Sum-rule bounds on the frontier π polarizability of 1,5-naphthyridine

1,5-Naphthyridine, C₈H₆N₂, has the SMILES c1cnc2cccnc2c1, whose order numbers its heavy atoms. It is held planar, with these (y, z) in Å and their images under (y, z) → (−y, −z): C1 (−0.71, −2.37), C2 (0.70, −2.32), N3 (1.41, −1.21), C4 (0.71, −0.03), C5 (1.42, 1.20). Hydrogens lie on the outer bisectors, with C–H = 1.09 Å. Ĥ is the Coulomb Hamiltonian of 8 of its 10 valence π electrons (60 electrons in all are frozen) in 9 orbitals: π₂² π₃² π₄² π₅² of Hartree–Fock (RHF) in 6-31G, and the 5 virtual π combinations closest to the STO-3G space. Its rounded integrals define a finite-basis problem, not the continuum one. Energies are in Eh, with totals counted from E(RHF) = −415.163 Eh. The Fock levels are π₂ −0.499, π₃ −0.430 (20% each on C10 and C5), π₄ −0.344 (19% each on C4 and C9), π₅ −0.340 (18% each on C10 and C5), π₆ 0.132 (18% each on C10 and C5), π₇ 0.187 (21% each on C4 and C9), π₈ 0.245 (16% each on N3 and N8), π₉ 0.350 (19% each on C1 and C6) and π₁₀ 0.471 (18% each on C4 and C9). Percentages are uncertified weights of orbitals on atoms and, below, of vectors in excitations i → a of the RHF determinant (only the largest are listed).

ψ is the lowest of 2676 ¹Ag states (in C₂h). An excited state n, at ω above it, has strength s = |⟨n|Z|ψ⟩|², where Z sums the electrons' coordinates. Bound α_zz = 2Σs/ω, and likewise α_yy, in atomic units, from the sums m_k = Σsωᵏ, which are expectation values in ψ, and a sharp floor under ω. Bounds are rounded outwards. Widths are taken from the printed bounds; other table entries, intermediate steps and diagnostics use unrounded values.

Z takes ψ into 2616 excited ¹Bu states, as 45% π₄ → π₆ and 37% π₅ → π₇. The lowest (47% π₄ → π₆) has ω ≥ Δ = 0.229. Both ψ and Δ come from an untimed diagonalization, and are then verified. The sums are m₀ = 9.96672, m₁ = 3.95413, m₂ = 1.71818 and m₃ = 0.888998. Putting every ω at Δ gives Unsöld's α_zz ≤ 2m₀/Δ = 19.933/0.229 ≈ 87.1. The mean is a₁ = m₁/m₀ = 0.39673, so by convexity α_zz ≥ 19.933/0.39673 ≈ 50.2. With the variance b₁² = m₂/m₀ − a₁² ≈ 0.01499, the worst case is a 2×2 matrix with elements a₁, b₁ and a* that has one level at Δ. That needs a* = 0.229 + 0.01499/(0.39673 − 0.229) ≈ 0.3184, so α_zz ≤ 19.933/(0.39673 − 0.01499/0.3184) ≈ 57.1. From m₃ the true element is a₂ ≈ 0.9907, and 19.933/(0.39673 − 0.01499/0.9907) ≈ 52.23 is a lower bound again. In general the sums through m_2k fix k Lanczos steps, and α_zz = 2m₀/(a₁ − b₁²/(a₂ − b₂²/…)). As the derivatives of 1/ω alternate in sign, this is too low when cut off after a_k (Gauss), and too high when closed by the a* that puts a pole at Δ (Radau):
k | a_k | b_k | a* | α_zz ≥ | ≤ | width/middle
1 | 0.3967 | 0.1224 | 0.3184 | 50.2 | 57.1 | 13%
2 | 0.9907 | 0.3126 | 0.3744 | 52.23 | 52.99 | 1.4%
3 | 1.039 | 0.5418 | 0.6708 | 52.45 | 52.65 | 0.38%
4 | 1.336 | 0.6604 | 0.8846 | 52.521 | 52.585 | 0.12%
5 | 1.473 | 0.7566 | 1.203 | 52.549 | 52.572 | 0.044%
6 | 1.767 | 0.8307 | 1.452 | 52.5613 | 52.5692 | 0.015%

The 6 steps take 39 ms. At k = 2, Gauss puts the rounded strengths 9.590 at 0.372 and 0.376 at 1.015, and Radau 0.863 at 0.229, 8.877 at 0.394 and 0.227 at 1.139. The uncertified spectrum's main lines are 0.193 at 0.229 (47% π₄ → π₆), 6.94 at 0.368 (37% π₅ → π₇) and 1.85 at 0.372 (49% π₄ → π₇). Radau's pole at Δ gives 14% of its bound, but the real level only 3.2% of α_zz. The upper side has 56% of the unrounded slack. The oscillator strengths sum to 2m₁ = 7.91, against 8 active electrons.

Y takes ψ into 2616 excited ¹Bu states, as 29% π₅ → π₆, 29% π₄ → π₇ and 25% π₃ → π₈. The lowest (47% π₄ → π₆) has ω ≥ Δ = 0.229. Here m₀ = 6.961, so α_yy ≤ 13.92/0.229 ≈ 60.8, and then:
k | a_k | b_k | a* | α_yy ≥ | ≤ | width/middle
1 | 0.4500 | 0.1184 | 0.2924 | 30.9 | 34.7 | 12%
2 | 0.8375 | 0.3434 | 0.4454 | 32.12 | 32.72 | 1.9%
3 | 0.9273 | 0.4458 | 0.6413 | 32.35 | 32.51 | 0.49%
4 | 1.470 | 0.5498 | 0.5937 | 32.400 | 32.435 | 0.11%

By each table's last row, the difference α_zz − α_yy lies in [20.1263, 20.1692], and its sign is settled at k = 1. At a frequency ν < 0.229, 2/ω becomes 1/(ω − ν) + 1/(ω + ν). At k = 6, the ν² coefficient of α_zz lies in [391.7, 393.6], and α_zz(ν) in:
ν | k = 1 | k = 2 | k = 6
0.069 | [51.8, 60.6] | [54.0, 55.2] | [54.500, 54.521]
0.14 | [57.3, 77.5] | [60.7, 64.1] | [61.69, 61.85]
0.21 | [69.8, 223.2] | [76.2, 110.8] | [80.0, 85.2]